Four particles on a line with contact forces, of masses 2, 2, 1 and ∞

In the 1D continuum (ħ = 1), four particles with masses 2, 2, 1 and ∞ have
H = p₁²/4 + p₂²/4 + p₃²/2 − δ(x₁₂) − 3δ(x₁₃) − δ(x₁₄) − δ(x₂₃) − 6δ(x₂₄).
E is the bottom of the spectrum, with particle 4 fixed, with no exchange symmetry imposed. Here xᵢⱼ = xᵢ − xⱼ.

Final and intermediate bounds are rounded outwards (lower ones down, upper ones up). Percentage gaps come from the printed bounds.

1. Pairs. If the momentum k is conjugate to a separation x, the lowest level of ak² − gδ(x) is −g²/(4a). A sum of such terms is at least the sum of their minima, and repulsions can be dropped. If each particle splits its kinetic energy equally among its attractive pairs, they get a = 1/6, 1/3, 1/12, 1/3, 1/12, and E ≥ −(1/(1/6) + 9/(1/3) + 1/(1/12) + 1/(1/3) + 36/(1/12))/4 = −120.

2. Local energy. The kinks of ψ = exp(−(1/3)(3|x₁₂| + 6|x₁₃| + 6|x₁₄| + 2|x₂₃| + 36|x₂₄|)) cancel every δ. With the particles in a given order, ψ decays along each gap at a rate that sums the coefficients across it. Let Q = Σ (change of rate at a particle)²/(its mass). With rates in units of 1/3, Hψ/ψ = −(1/18)Q. Up to symmetry the orders are
1234: rates 15, 50, 42; Q = 15²/2 + 35²/2 + 8² = 789
1243: rates 15, 50, 8; Q = 15²/2 + 35²/2 + 8² = 789
1324: rates 15, 11, 42; Q = 15²/2 + 4² + 31²/2 = 609
1342: rates 15, 11, 41; Q = 15²/2 + 4² + 41²/2 = 969
1423: rates 15, 45, 8; Q = 15²/2 + 37²/2 + 8² = 861
1432: rates 15, 45, 41; Q = 15²/2 + 4² + 41²/2 = 969
2134: rates 41, 50, 42; Q = 41²/2 + 9²/2 + 8² = 945
2143: rates 41, 50, 8; Q = 41²/2 + 9²/2 + 8² = 945
2314: rates 41, 45, 42; Q = 41²/2 + 4² + 3²/2 = 861
2413: rates 41, 11, 8; Q = 41²/2 + 3²/2 + 8² = 909
3124: rates 8, 11, 42; Q = 8² + 3²/2 + 31²/2 = 549
3214: rates 8, 45, 42; Q = 8² + 37²/2 + 3²/2 = 753
By Barta's inequality a worst order, 1342, gives E ≥ −(1/18)·969 = −323/6 ≥ −53.84.

3. The same ψ as a trial state. An order's weight is its relative multiplicity (1 unless marked) over the product of its rates:
Σ weights = 1/31500 + 1/6000 + 1/6930 + 1/6765 + 1/5400 + 1/27675 + 1/86100 + 1/16400 + 1/77490 + 1/3608 + 1/3696 + 1/15120 ≤ 0.0014113,
Σ weights·Q = 789/31500 + 789/6000 + 609/6930 + 969/6765 + 861/5400 + 969/27675 + 945/86100 + 945/16400 + 861/77490 + 909/3608 + 549/3696 + 753/15120 ≥ 1.1121,
so E ≤ −(1/18)·1.1121/0.0014113 ≤ −43.77.

Result: −53.84 ≤ E ≤ −43.77. Relative to the trial state's total binding, 43.77, the gaps are 174% (equal shares) and 23.0% (local energy). Orders equivalent to 1342 hold 10.5% of ψ², and those equivalent to 2413, with the largest weight, hold 19.6%.

The same argument bounds each pair of fragments. Their largest Q add up to one of these values, each shown for one split:
234 and 1: 38²/2 + 2² = 726
134 and 2: 12²/2 + 6² = 108
124 and 3: 9²/2 + 39²/2 = 801
123 and 4: 9²/2 + 1²/2 + 8² = 105
34 and 12: 3²/2 + 3²/2 = 9
24 and 13: 36²/2 + 6²/2 + 6² = 702
23 and 14: 2²/2 + 2² + 6²/2 = 24
So the break-up threshold is at least −(1/18)·801 = −44.5, which is too low for −43.77 to prove binding.

Second case. Four particles with masses 1, 2, 2 and ∞ have
H = p₁²/2 + p₂²/4 + p₃²/4 − 3δ(x₁₂) − δ(x₁₃) − 3δ(x₁₄) − 4δ(x₂₃) + δ(x₂₄) − 2δ(x₃₄).

1. Pairs. If each particle splits its kinetic energy equally among its attractive pairs, they get a = 7/24, 1/4, 1/6, 5/24, 1/12, and E ≥ −(9/(7/24) + 1/(1/4) + 9/(1/6) + 16/(5/24) + 4/(1/12))/4 = −3739/70 ≥ −53.42.

2. Local energy. The kinks of ψ = exp(−(1/3)(6|x₁₂| + 2|x₁₃| + 9|x₁₄| + 12|x₂₃| − 6|x₂₄| + 12|x₃₄|)) cancel every δ. With rates in units of 1/3, Hψ/ψ = −(1/18)Q. Up to symmetry the orders are
1234: rates 17, 17, 15; Q = 17² + 2²/2 = 291
1243: rates 17, 17, 26; Q = 17² + 26²/2 = 627
1324: rates 17, 39, 15; Q = 17² + 22²/2 + 24²/2 = 819
1342: rates 17, 39, 12; Q = 17² + 22²/2 + 12²/2 = 603
1423: rates 17, 14, 26; Q = 17² + 12²/2 + 26²/2 = 699
1432: rates 17, 14, 12; Q = 17² + 2²/2 + 12²/2 = 363
2134: rates 12, 17, 15; Q = 12²/2 + 5² + 2²/2 = 99
2143: rates 12, 17, 26; Q = 12²/2 + 5² + 26²/2 = 435
2314: rates 12, 14, 15; Q = 12²/2 + 2²/2 + 1² = 75
2413: rates 12, 39, 26; Q = 12²/2 + 13² + 26²/2 = 579
3124: rates 26, 39, 15; Q = 26²/2 + 13² + 24²/2 = 795
3214: rates 26, 14, 15; Q = 26²/2 + 12²/2 + 1² = 411
By Barta's inequality the worst order, 1324, gives E ≥ −(1/18)·819 = −45.5.

3. The same ψ as a trial state.
Σ weights = 1/4335 + 1/7514 + 1/9945 + 1/7956 + 1/6188 + 1/2856 + 1/3060 + 1/5304 + 1/2520 + 1/12168 + 1/15210 + 1/5460 ≤ 0.0023450,
Σ weights·Q = 291/4335 + 627/7514 + 819/9945 + 603/7956 + 699/6188 + 363/2856 + 99/3060 + 435/5304 + 75/2520 + 579/12168 + 795/15210 + 411/5460 ≥ 0.86803,
so E ≤ −(1/18)·0.86803/0.0023450 ≤ −20.56.

Result: −45.5 ≤ E ≤ −20.56. Relative to the trial state's total binding, 20.56, the gaps are 160% (equal shares) and 121% (local energy). Orders equivalent to 1324 hold 4.3% of ψ², and those equivalent to 2314, with the largest weight, hold 16.9%.

The same argument bounds each pair of fragments. Their largest Q (0 for one without attraction) add up to one of these values, each shown for one split:
234 and 1: 24²/2 + 18²/2 = 450
134 and 2: 11² + 14²/2 = 219
124 and 3: 15² + 12²/2 = 297
123 and 4: 8² + 10²/2 + 18²/2 = 276
34 and 12: 12²/2 + 6² + 6²/2 = 126
24 and 13: 2² + 2²/2 = 6
23 and 14: 12²/2 + 12²/2 + 9² = 225
So the break-up threshold is at least −(1/18)·450 = −25, which is too low for −20.56 to prove binding.

Third case. Four particles with masses 1, 2, 2 and ∞ have
H = p₁²/2 + p₂²/4 + p₃²/4 − δ(x₁₂) − δ(x₁₃) − 4δ(x₁₄) − 2δ(x₂₃) − 2δ(x₃₄).

1. Pairs. If each particle splits its kinetic energy equally among its attractive pairs, they get a = 7/24, 1/4, 1/6, 5/24, 1/12, and E ≥ −(1/(7/24) + 1/(1/4) + 16/(1/6) + 4/(5/24) + 4/(1/12))/4 = −1493/35 ≥ −42.66.

2. Local energy. The kinks of ψ = exp(−(2/3)(|x₁₂| + |x₁₃| + 6|x₁₄| + 3|x₂₃| + 6|x₃₄|)) cancel every δ. With rates in units of 2/3, Hψ/ψ = −(2/9)Q. Up to symmetry the orders are
1234: rates 8, 10, 12; Q = 8² + 2²/2 + 2²/2 = 68
1243: rates 8, 10, 10; Q = 8² + 2²/2 + 10²/2 = 116
1324: rates 8, 16, 12; Q = 8² + 8²/2 + 4²/2 = 104
1342: rates 8, 16, 4; Q = 8² + 8²/2 + 4²/2 = 104
1423: rates 8, 8, 10; Q = 8² + 2²/2 + 10²/2 = 116
1432: rates 8, 8, 4; Q = 8² + 4²/2 + 4²/2 = 80
2134: rates 4, 10, 12; Q = 4²/2 + 6² + 2²/2 = 46
2143: rates 4, 10, 10; Q = 4²/2 + 6² + 10²/2 = 94
2314: rates 4, 8, 12; Q = 4²/2 + 4²/2 + 4² = 32
2413: rates 4, 16, 10; Q = 4²/2 + 6² + 10²/2 = 94
3124: rates 10, 16, 12; Q = 10²/2 + 6² + 4²/2 = 94
3214: rates 10, 8, 12; Q = 10²/2 + 2²/2 + 4² = 68
By Barta's inequality a worst order, 1243, gives E ≥ −(2/9)·116 = −232/9 ≥ −25.78.

3. The same ψ as a trial state.
Σ weights = 1/960 + 1/800 + 1/1536 + 1/512 + 1/640 + 1/256 + 1/480 + 1/400 + 1/384 + 1/640 + 1/1920 + 1/960 = 397/19200 ≤ 0.020678,
Σ weights·Q = 68/960 + 116/800 + 104/1536 + 104/512 + 116/640 + 80/256 + 46/480 + 94/400 + 32/384 + 94/640 + 94/1920 + 68/960 ≥ 1.6612,
so E ≤ −(2/9)·1.6612/0.020678 ≤ −17.85.

Result: −25.78 ≤ E ≤ −17.85. Relative to the trial state's total binding, 17.85, the gaps are 139% (equal shares) and 44.4% (local energy). Orders equivalent to 1243 hold 6.0% of ψ², and those equivalent to 1432, with the largest weight, hold 18.9%.

The same argument bounds each pair of fragments. Their largest Q add up to one of these values, each shown for one split:
234 and 1: 3²/2 + 9²/2 = 45
134 and 2: 7² + 7²/2 = 147/2
124 and 3: 7² + 1²/2 = 99/2
123 and 4: 4²/2 + 4²/2 = 16
34 and 12: 6²/2 + 1² + 1²/2 = 39/2
24 and 13: 1² + 1²/2 = 3/2
So the break-up threshold is at least −(2/9)·(147/2) ≥ −16.34, and the cluster is bound by at least 1.51.